The scattering length of the finite-range potential (1 − √r)²/r^(3/2) in the s wave, bounded by its Born series

In the continuum in three dimensions, H = −∇² + g v(r) (ħ = 1, mass ½), with v(r) = (1 − √r)²/r^(3/2) for r < 1 and v = 0 beyond. At zero energy and ℓ = 0 the radial function R approaches 1 − a/r. How tightly do N Born terms confine a at g = 40 and g = −1.9, and what changes with ℓ = 1?

Bounds are rounded outwards (lower ones down, upper ones up), as is the limit on the eigenvalues x, but coefficients in formulas go to the nearest. Percentages, except shares of μ, come from the printed numbers.

Expand R = Σ(−g)ⁿfₙ from the free solution f₀ = 1. Later orders are bounded and solve −fₙ₊₁″ − 2fₙ₊₁′/r = v fₙ with fₙ₊₁′(1) = −fₙ₊₁(1). Then a = m₀g − m₁g² + m₂g³ − …, with mₙ = fₙ₊₁(1).

v f₀ = 1/r^(3/2) − 2/r + 1/√r
f₁ = 2/3 − 4√r/3 + r − 4r^(3/2)/15
m₀ = 1/15 ≈ 0.06666667
v f₁ = 2/(3r^(3/2)) − 8/(3r) + 13/(3√r) − 18/5 + 23√r/15 − 4r/15
f₂ = 7/25 − 8√r/9 + 4r/3 − 52r^(3/2)/45 + 3r²/5 − 92r^(5/2)/525 + r³/45
m₁ = 1/63 ≈ 0.01587302
v f₂ = 7/(25r^(3/2)) − 326/(225r) + 763/(225√r) − 212/45 + 191√r/45 − 3986r/1575 + 1532r^(3/2)/1575 − 346r²/1575 + r^(5/2)/45
f₃ = 19529/198450 − 28√r/75 + 163r/225 − 3052r^(3/2)/3375 + 106r²/135 − 764r^(5/2)/1575 + 1993r³/9450 − 6128r^(7/2)/99225 + 173r⁴/15750 − 4r^(9/2)/4455
m₂ = 7103/1559250 ≈ 0.004555395
m₃ = 8363/6081075, m₄ ≈ 0.0004220168, m₅ ≈ 0.0001302396, m₆ ≈ 0.00004027587

These are moments of a positive measure μ on the eigenvalues x of the Birman–Schwinger kernel K = √v (−∇²)⁻¹ √v, and a = ∫ g dμ/(1 + gx). Here Tr K = 2/3 ≈ 0.66667 and Tr K² = 26/225 ≈ 0.11556, which exceeds each x², so 0 < x < 1/2.9. For g > −2.9, Jensen's inequality for dμ shows that (g/15)/(1 + 5g/21) is below a for repulsion and above it for attraction. For x dμ it gives a ≤ g/15 − (g²/63)/(1 + 7103g/24750). For (1 − 2.9x)dμ, whose mean is (m₁ − 2.9m₂)/(m₀ − 2.9m₁) = 41513/321750, it gives a ≥ 0.0329718g/(1 + 41513g/321750) + 0.0336948g/(1 + 10g/29). With m₀m₂ − m₁² = 8471/163721250, m₀m₃ − m₁m₂ = 24743/1277025750 and m₁m₃ − m₂² ≈ 1.0777×10⁻⁶, the two-point Gauss rule sharpens the first formula to (g/15 + 21026g²/2312583)/(1 + 123715g/330369 + 0.0208298g²). Decimals are shown rounded, while these formulas, the Born sums and the bounds use unrounded ones. The tables use such rules for N moments, fixing nodes at the ends of the range as needed (Radau, Lobatto), and gaps are relative to a as found by direct integration.

At g = 40 the series diverges, its radius being below m₀/m₁ ≈ 4.200:
N | Born sum | lower | upper | gap
1 | 2.667 | 0.180 | 2.67 | 654%
2 | −22.73 | 0.253 | 0.950 | 183%
3 | 268.8 | 0.305 | 0.632 | 86%
4 | −3252 | 0.349 | 0.533 | 48%
5 | 39960 | 0.355 | 0.412 | 15%
6 | −493500 | 0.3756 | 0.406 | 8.0%
7 | 6105000 | 0.3764 | 0.3841 | 2.0%
Direct integration (uncertified) gives 0.3810, so the upper bound has 83% of the slack at N = 4. The hard sphere's a ≤ 1 beats the upper bound up to N = 1.

At g = −1.9 the sector has no bound state, since 1.9 < 2.9:
N | Born sum | lower | upper | gap
1 | −0.1267 | −0.368 | −0.126 | 94%
2 | −0.1840 | −0.293 | −0.231 | 24%
3 | −0.2152 | −0.269 | −0.2526 | 6.3%
4 | −0.2331 | −0.2622 | −0.25803 | 1.6%
5 | −0.2436 | −0.25898 | −0.258415 | 0.22%
6 | −0.2497 | −0.258511 | −0.2584523 | 0.023%
7 | −0.2533 | −0.2584564 | −0.258453773 | 0.0010%
Direct integration (uncertified) gives −0.258453853, so the four-term sum misses by 9.8% and the Gauss rule by 0.16%.

With ℓ = 1, R approaches r − a/r², R/r = Σ(−g)ⁿfₙ, f₀ = 1 and −fₙ₊₁″ − 4fₙ₊₁′/r = v fₙ with fₙ₊₁′(1) = −3fₙ₊₁(1):
v f₀ = 1/r^(3/2) − 2/r + 1/√r
f₁ = 2/9 − 4√r/7 + r/2 − 4r^(3/2)/27
m₀ = 1/378 ≈ 0.002645503
v f₁ = 2/(9r^(3/2)) − 64/(63r) + 235/(126√r) − 325/189 + 43√r/54 − 4r/27
f₂ = 461/17010 − 8√r/63 + 16r/63 − 470r^(3/2)/1701 + 65r²/378 − 86r^(5/2)/1485 + 2r³/243
m₁ = 1/18711 ≈ 0.00005344450
v f₂ = 461/(17010r^(3/2)) − 1541/(8505r) + 9101/(17010√r) − 1550/1701 + 3329√r/3402 − 63443r/93555 + 55387r^(3/2)/187110 − 994r²/13365 + 2r^(5/2)/243
f₃ = 85769/35363790 − 922√r/59535 + 1541r/34020 − 18202r^(3/2)/229635 + 155r²/1701 − 6658r^(5/2)/93555 + 63443r³/1683990 − 110774r^(7/2)/8513505 + 71r⁴/26730 − 8r^(9/2)/32805
m₂ = 1621/919458540 ≈ 1.762994×10⁻⁶
m₃ ≈ 7.114381×10⁻⁸
Now Tr K = 2/9 ≈ 0.22222 and Tr K² = 41/8505 ≈ 0.0048207, so 0 < x < 1/14.4. For g > −14.4, (10985g/4594634)/(1 + 7166g/479115) + 0.000254670g/(1 + 5g/72) ≤ a ≤ g/378 − (g²/18711)/(1 + 1621g/49140). At g = 40 that is 0.0625 ≤ a ≤ 0.0690, around the integrated 0.06571, a gap of 9.9% instead of 86%. The Gauss rule (g/378 + 0.0000841053g²)/(1 + 0.0519938g + 0.000383969g²) gives a ≥ 0.06507. Numerically, the largest x is 1/19.74 instead of 1/3.230, and its share of μ 15% instead of 69%.